Casimir bounds for Fe₁₂ as a 12-site fragment of the simple cubic lattice

All 12 sites are Fe³⁺ (s = 5/2). H = Σ J Sᵢ·Sⱼ over 17 bonds (model values, cm⁻¹):
J = 10 on 1–2, 1–4, 2–3, 2–5, 3–6, 4–5, 4–7, 4–10, 5–6, 5–8, 5–11, 6–9, 6–12, 7–8, 8–9, 10–11, 11–12
Bound E₀, the lowest of its 2.2×10⁹ energies, by splitting H into solvable pieces.

Bounds, including those in the coupled state's steps, are rounded outwards (lower ones down, upper ones up). Gaps, the slack and its shares come from the printed numbers.

If H is a sum of pieces, E₀ is at least the sum of their lowest eigenvalues. S(A) sums the spins on the sites A, so S(A)² = Σ s(s+1) + 2Σ Sᵢ·Sⱼ. Two such spins of sizes a and b, coupled to c (written a ⊗ b → c), have S(A)·S(B) = [c(c+1) − a(a+1) − b(b+1)]/2. Images are under the 12 symmetries generated by (7 10)(8 11)(9 12), (1 3)(4 6)(7 9)(10 12) and (1 7)(2 8)(3 9).

Minimizing each bond, E₀ ≥ −17×10×(5/2)×(5/2 + 1) = −1487.5. That would need S₅·S(2,4,6,8,11) = −5×8.75 = −43.75, below its minimum −33.75.

A star is a site with some of its neighbours. A linear program shares the couplings among stars:
  10 S₄·S(1,5,7,10) ≥ −10×(5/2)×(10 + 1) = −275; likewise S₆·S(3,5,9,12)
  10 S₂·S(1,3,5) ≥ −10×(5/2)×(15/2 + 1) = −212.5; likewise S₈·S(5,7,9) and S₁₁·S(5,10,12)
So E₀ ≥ −2×275 − 3×212.5 = −1187.5. Bicliques such as S(1,5)·S(2,4) gain nothing.

Any state's mean energy bounds E₀ from above. A collinear state with 2, 4, 6, 8, 11 down satisfies every bond and gives −17×62.5 = −1062.5. In a coupled state Sᵢ acts as gᵢS(A) (projection theorem), with g = 1 at first. Joining A to B adds the energy K times the product S(A)·S(B), where K = Σ J gᵢgⱼ over the bonds between them:
  Align S(1,10) to 5: g = 1/2.
  Align S(2,11) to 5: g = 1/2.
  Align S(3,5,9,12) to 10: g = 1/4.
  Align S(4,8) to 5: g = 1/2.
  S(3,5,9,12) with S₆, 10 ⊗ 5/2 → 15/2: product (63.75 − 110 − 8.75)/2 = −27.5, K = 4×10×(1/4) = 10, energy −275; g scales by (110 − 27.5)/63.75 = 22/17 and −5/17.
  S(1,10) with S(3,5,6,9,12), 5 ⊗ 15/2 → 25/2: product (168.75 − 30 − 63.75)/2 = 37.5, K = 0, energy 0; g scales by (30 + 37.5)/168.75 = 2/5 and 3/5.
  S(1,3,5,6,9,10,12) with S(2,11), 25/2 ⊗ 5 → 15/2: product (63.75 − 168.75 − 30)/2 = −67.5, K = 2×10×(1/5)×(1/2) + 4×10×(33/170)×(1/2) = 100/17, energy −6750/17; g scales by (168.75 − 67.5)/63.75 = 27/17 and −10/17.
  S(1,2,3,5,6,9,10,11,12) with S₇, 15/2 ⊗ 5/2 → 10: product (110 − 63.75 − 8.75)/2 = 18.75, K = 0, energy 0; g scales by (63.75 + 18.75)/110 = 3/4 and 1/4.
  S(1,2,3,5,6,7,9,10,11,12) with S(4,8), 10 ⊗ 5 → 5: product (30 − 110 − 30)/2 = −55, K = 2×10×(81/340)×(1/2) + 3×10×(2673/11560)×(1/2) + 2×10×(1/4)×(1/2) > 8.3507, energy < −459.28.
So E₀ ≤ −275 − 6750/17 − 459.28 < −1131.3, with S = 5.

method | certified E₀ | relative gap to −1162.5
17 bonds | ≥ −1487.5 | 28%
+ 66 stars | ≥ −1187.5 | 2.2%
+ 6 bicliques | ≥ −1187.5 | 2.2%
+ mixtures of S(A)², S(B)², S(A)·S(B) on pairs, ≤ 6 connected sites, stars or bicliques (0.1 s) | ≥ −1187.5 | 2.2%
SDP, ⟨O†O⟩ ≥ 0 for O linear in the spins (13 moments, <0.1 s) | ≥ −1487.6 | 28%
SDP, O quadratic (267 moments, 0.3 s) | ≥ −1163.9 | 0.12%
collinear | ≤ −1062.5 | 8.6%
coupled | ≤ −1131.3 | 2.7%
matrix-product state (80 multiplets kept, S = 5, 6 s) | ≤ −1162.5 | 0

Uncertified ⟨Sᵢ·Sⱼ⟩, averaged over images, in the matrix-product state (coupled state in brackets): −7.09 (−6.64) on 1–2, −6.83 (−6.77) on 1–4, −6.57 (−6.49) on 2–5, −6.51 (−6.62) on 4–5. The last split's slack, −1162.5 + 1187.5 = 25, divides among its pieces by how far their means in that state (from unrounded correlations) exceed their minima:
piece | mean | minimum | share with images
10 S₂·S(1,3,5) | −207.5 | −212.5 | 60%
10 S₄·S(1,5,7,10) | −270.0 | −275 | 40%